Choosing moments to bound the energy of a nine-site piece of the triangular lattice in the attractive Hubbard model

The sites, with one orbital each, lie on a triangular grid:

 1   2   3       4
   5   6   7   8
         9

The 13 nearest-neighbour bonds are 1–2–3, 5–6–7–8, 1–5, 2–5, 2–6, 3–6, 3–7, 4–8, 6–9 and 7–9. The Hamiltonian is H = −t Σ hᵢⱼ + U Σ nᵢ↑nᵢ↓, where hᵢⱼ = Σσ (c†ᵢσ cⱼσ + h.c.) hops along a bond. Here t = 1 and U = −6, so energies are in units of t.

E₀ is the lowest energy of this finite lattice model with eight electrons. Which of 11 families of constraints raise a lower bound on it most?

Bounds are rounded outwards (lower ones down, upper ones up), and in the table of candidates, shares between 1.5% and 2% are rounded down. Unless stated otherwise, gaps and percentages come from the printed numbers.

The one-electron levels are −3.436, −1.798, −0.962, −0.201, 0.437, 0.781, 1.323, 1.856 and 2, so eight free electrons close a shell below a gap of 0.638, at a total of −12.79. With the interaction, the best determinant found gives E₀ ≤ −27.721, and a Lanczos vector of spin 0 over 15,876 determinants gives E₀ ≤ −28.994. Their difference, 1.273, serves as the correlation energy.

A ground state makes the matrix ⟨A†B⟩ positive semidefinite for A, B in any list of operators, and has ⟨A†(Σnᵢ − 8)⟩ = 0, so the least ⟨H⟩ under these conditions is a lower bound. The first list has 1, cᵢσ, nᵢ, nᵢ↑nᵢ↓, cᵢ↑cᵢ↓, the spins Sᵢ and their adjoints. Averaging over spin rotations leaves 270 unknown moments, and the bound is −36.794, which up to rounding is the free value plus U for four pairs. No state has the optimal moments found. They make site 8 empty, single and double with probabilities p₀ = 0.485, p₁ = 0.000 and p₂ = 0.515, for which Cauchy–Schwarz limits √(⟨h₄₈⟩² + ⟨h₇₈⟩²) to √(8p₁)(√p₀ + √p₂) = 0.00, yet they have √(1.815² + 0.805²) = 1.99.

At site 3 the equations of motion are
  [c₃↑, H] = −c₂↑ − c₆↑ − c₇↑ − 6n₃↓c₃↑,
  [n₃↓c₃↑, H] = −6n₃↓c₃↑ − (n₃↓c₂↑ − S⁻₃c₂↓ + c†₂↓c₃↑c₃↓) − (n₃↓c₆↑ − S⁻₃c₆↓ + c†₆↓c₃↑c₃↓) − (n₃↓c₇↑ − S⁻₃c₇↓ + c†₇↓c₃↑c₃↓).
They suggest some of these 11 candidates, each taken together with adjoints, spin-rotated images and i ↔ j:
- Hubbard operators: nᵢ↓cᵢ↑ on the 9 sites
- bond hops: c†ᵢσ cⱼσ′ on the 13 bonds
- bond pairs: cᵢσ cⱼσ′ on the 13 bonds
- spin-dressed electrons: Sᶻᵢcⱼ↑ + S⁻ᵢcⱼ↓ on the 13 bonds
- pair-dressed holes: c†ⱼ↓cᵢ↑cᵢ↓ on the 13 bonds
- spin-3/2 operators: S⁺ᵢcⱼ↓ on the 13 bonds
- exchange operators: Sᵢ·Sⱼ on the 13 bonds
- distant spin dressings: Sᶻᵢcₖ↑ + S⁻ᵢcₖ↓ on the 12 pairs i, k two bonds apart
- distant pair dressings: c†ₖ↓cᵢ↑cᵢ↓ on the 12 pairs i, k two bonds apart
- two-site density matrices: ρ ⪰ 0 on the 13 bonds
- three-site density matrices: ρ ⪰ 0 on the 21 connected triples

Each round tries every candidate left. The table gives the share of the remaining gap that it closes, and the best is kept. A row ends when its family is kept, and too large means over 3500 moments. Nothing tried in round 6 reaches 2%, so we stop there. Figures for sets whose bounds aren't printed use unrounded values.

candidate | round 1 | round 2 | round 3 | round 4 | round 5 | round 6
Hubbard operators | 87%
bond hops | 84% | 6% | 27% | 21% | 7%
bond pairs | 0% | 0% | 0.2% | 1% | <0.1% | 0%
spin-dressed electrons | 63% | 16% | 23% | 27%
pair-dressed holes | 0% | 17% | 32%
spin-3/2 operators | 0% | 0% | 11% | 8% | 3% | 1%
exchange operators | 0% | 0% | 4% | 1.7% | 0.1% | 1%
distant spin dressings | 10% | 6% | 4% | 9% | too large | too large
distant pair dressings | 0% | 10% | 10% | 10% | too large | too large
two-site density matrices | 48% | 1% | 0% | 0% | 0% | 0%
three-site density matrices | 78% | 36%

round | added | moments | largest block | seconds for the kept set | E₀ ≥ | gap/correlation energy
1 | Hubbard operators | 378 | 18 | 0.09 | −30.003 | 79%
2 | three-site density matrices | 1806 | 18 | 4.3 | −29.636 | 50%
3 | pair-dressed holes | 2170 | 44 | 7.3 | −29.429 | 34%
4 | spin-dressed electrons | 2894 | 70 | 9.9 | −29.313 | 25%
5 | bond hops | 3206 | 70 | 15 | −29.290 | 23%

The bond hops work together with the three-site density matrices: they raise the bound by 0.060 in round 2, but by 0.171 in round 3. Once the Hubbard operators are in, the gain from bond hops falls from 6.526 to 0.060. Leaving one family out of the final set multiplies its gap by 1.64 (Hubbard operators), 1.61 (three-site density matrices), 1.45 (pair-dressed holes), 1.17 (spin-dressed electrons) and 1.08 (bond hops).

Here are some uncertified moments of the optima found, beside the trial state's. Spin correlations are left out where the energy needn't fix them yet.

moment | round 1 | round 2 | round 5 | trial state
⟨n₁⟩ | 0.829 | 0.855 | 0.837 | 0.769
⟨n₂⟩ | 0.789 | 0.688 | 0.710 | 0.633
⟨n₃⟩ | 0.954 | 1.017 | 1.070 | 1.275
⟨n₄⟩ | 0.893 | 0.945 | 0.895 | 0.776
⟨n₅⟩ | 0.874 | 0.722 | 0.793 | 0.828
⟨n₆⟩ | 0.695 | 0.708 | 0.664 | 0.563
⟨n₇⟩ | 0.864 | 0.844 | 0.753 | 0.625
⟨n₁↑n₁↓⟩ | 0.358 | 0.370 | 0.359 | 0.320
⟨n₂↑n₂↓⟩ | 0.307 | 0.249 | 0.262 | 0.223
⟨n₃↑n₃↓⟩ | 0.420 | 0.443 | 0.467 | 0.564
⟨n₄↑n₄↓⟩ | 0.410 | 0.436 | 0.410 | 0.346
⟨n₅↑n₅↓⟩ | 0.368 | 0.284 | 0.318 | 0.333
⟨n₆↑n₆↓⟩ | 0.247 | 0.261 | 0.234 | 0.184
⟨n₇↑n₇↓⟩ | 0.344 | 0.339 | 0.286 | 0.226
⟨h₁₂⟩ | 0.769 | 0.711 | 0.694 | 0.675
⟨h₁₅⟩ | 0.863 | 0.839 | 0.852 | 0.932
⟨h₂₃⟩ | 0.685 | 0.724 | 0.692 | 0.642
⟨h₂₅⟩ | 0.765 | 0.771 | 0.754 | 0.789
⟨h₂₆⟩ | 0.636 | 0.639 | 0.587 | 0.536
⟨h₃₆⟩ | 0.658 | 0.677 | 0.650 | 0.668
⟨h₃₇⟩ | 0.671 | 0.650 | 0.644 | 0.598
⟨S₁·S₂⟩ | – | −0.037 | −0.035 | −0.035
⟨S₁·S₅⟩ | – | −0.047 | −0.046 | −0.051
⟨S₂·S₃⟩ | – | −0.040 | −0.033 | −0.031
⟨S₂·S₅⟩ | – | −0.043 | −0.040 | −0.043
⟨S₂·S₆⟩ | – | −0.031 | −0.025 | −0.024
⟨S₃·S₆⟩ | – | −0.034 | −0.030 | −0.033

With the multipliers checked in interval arithmetic, the families kept give −29.290 ≤ E₀ ≤ −28.994. For other values of U, here is the bracket with the first list and Hubbard operators, and the share of it that one more family closes. Families that would need 1800 moments or more in the original model are left out.

U | −8 | −2 | 1 | 2 | 4 | 8 | 16
E₀ ≤ | −35.926 | −17.146 | −11.090 | −9.703 | −7.779 | −5.907 | −4.569
E₀ ≥ | −36.976 | −17.518 | −11.271 | −10.236 | −8.842 | −7.289 | −5.931
bond hops | 4% | 9% | 16% | 16% | 14% | 11% | 8%
bond pairs | 0% | 0% | 0% | 0% | 0.2% | 0.4% | <0.1%
spin-dressed electrons | 13% | 34% | 70% | 63% | 57% | 56% | 56%
pair-dressed holes | 17% | 21% | 16% | 9% | 5% | 4% | 4%
spin-3/2 operators | 0% | 0% | 0% | 0% | 0% | 0% | 0%
exchange operators | 0% | 0% | 0% | 0% | 0% | 0% | 0%
distant spin dressings | 3% | 24% | 46% | 33% | 28% | 30% | 34%
distant pair dressings | 8% | 19% | 19% | 11% | 8% | 7% | 5%
two-site density matrices | 1% | 2% | 1% | 1% | 3% | 8% | 20%